Bazley's bounds for two charged anyons with statistics parameter 1/5 in a trap

Two anyons in a plane gain the phase exp(iπα), α = 1/5, on exchange, and their wavefunction vanishes at contact. They have H = ½(p₁² + p₂² + r₁² + r₂²) + V in oscillator units, with V = 1/r at distance r. E is the second level with relative angular momentum −2 + α and an unexcited centre of mass.

Bounds are rounded outwards (lower ones down, upper ones up). Gaps and other percentages come from the printed numbers.

Write the state as f(r) times the free r^(9/5) exp(−r²/4). On f, H = 19/5 + K + V, and means ⟨…⟩ have the weight r^(23/5) exp(−r²/2). Here Krᵏ = k rᵏ − k(k + 18/5) rᵏ⁻², so Kr² = −56/5 + 2r². ⟨Krᵏ⟩ = 0 and ⟨r⟩ = μ = √2 Γ(33/10)/Γ(14/5) ≈ 2.263629 give ⟨r⁻¹⟩ = (5/23)μ, ⟨r²⟩ = 28/5, ⟨r³⟩ = (33/5)μ, ⟨r⁴⟩ = 1064/25 and ⟨r⁵⟩ = (1419/25)μ.

K has eigenfunctions f₀ = 1 and f₁ = 1 − (5/28)r², at 0 and 2, and ⟨f₁²⟩ = ⟨1 − (5/14)r² + (25/784)r⁴⟩ = 1 − 2 + 19/14 = 5/14. If P projects on the first n, Schwarz's inequality gives Bazley's V ≥ P(PV⁻¹P)⁻¹P. K plus this smaller operator is an n × n matrix with all other levels untouched, so its levels are lower bounds. V⁻¹ = r needs
⟨f₀|r|f₀⟩ = ⟨r⟩ = μ
⟨f₀|r|f₁⟩ = ⟨r − (5/28)r³⟩ = μ − (33/28)μ = −(5/28)μ
⟨f₁|r|f₁⟩ = ⟨r − (5/14)r³ + (25/784)r⁵⟩ = μ − (33/14)μ + (1419/784)μ = (355/784)μ.
Normalized, V⁻¹ ≈ [[2.264, −0.6764], [−0.6764, 2.870]], which is inverted before rounding.
For n = 2, inverting and adding K gives [[0.4752, 0.1120], [0.1120, 2.3748]], with second eigenvalue 1.425 + √(0.9498² + 0.1120²) ≈ 2.381 < 4, so E − 19/5 ≥ 2.381.

From above, ⟨1/r − (5/28)r⟩ = (5/23)μ − (5/28)μ = (25/644)μ and ⟨1/r − (5/14)r + (25/784)r³⟩ = (5/23)μ − (5/14)μ + (165/784)μ = (1275/18032)μ give the Ritz matrix [[0.492, 0.147], [0.147, 2.448]], with second eigenvalue 1.47 + √(0.978² + 0.147²) ≈ 2.459. Here are the bounds on E − 19/5, with gaps relative to V's shift of this level, about 0.440.
n | lower | upper | gap
2 | 2.381 | 2.460 | 18%
3 | 2.419 | 2.444 | 5.7%
4 | 2.429 | 2.442 | 3.0%
8 | 2.4381 | 2.4404 | 0.52%
16 | 2.43981 | 2.44027 | 0.10%
32 | 2.440159 | 2.440252 | 0.021%
The last step divides the gap by 0.10/0.021 ≈ 4.8 ≈ 2^2.3, and 97% of the rest is the lower bound's, measured from the middle of the final enclosure. Even functions miss the cusp f′(0)/f(0) = 5/23. Inner projections and Rayleigh–Ritz on 6 powers of r, odd ones included (20 ms), give 2.440249244 ≤ E − 19/5 ≤ 2.440249283. Altogether 6.240249244 ≤ E ≤ 6.240249283.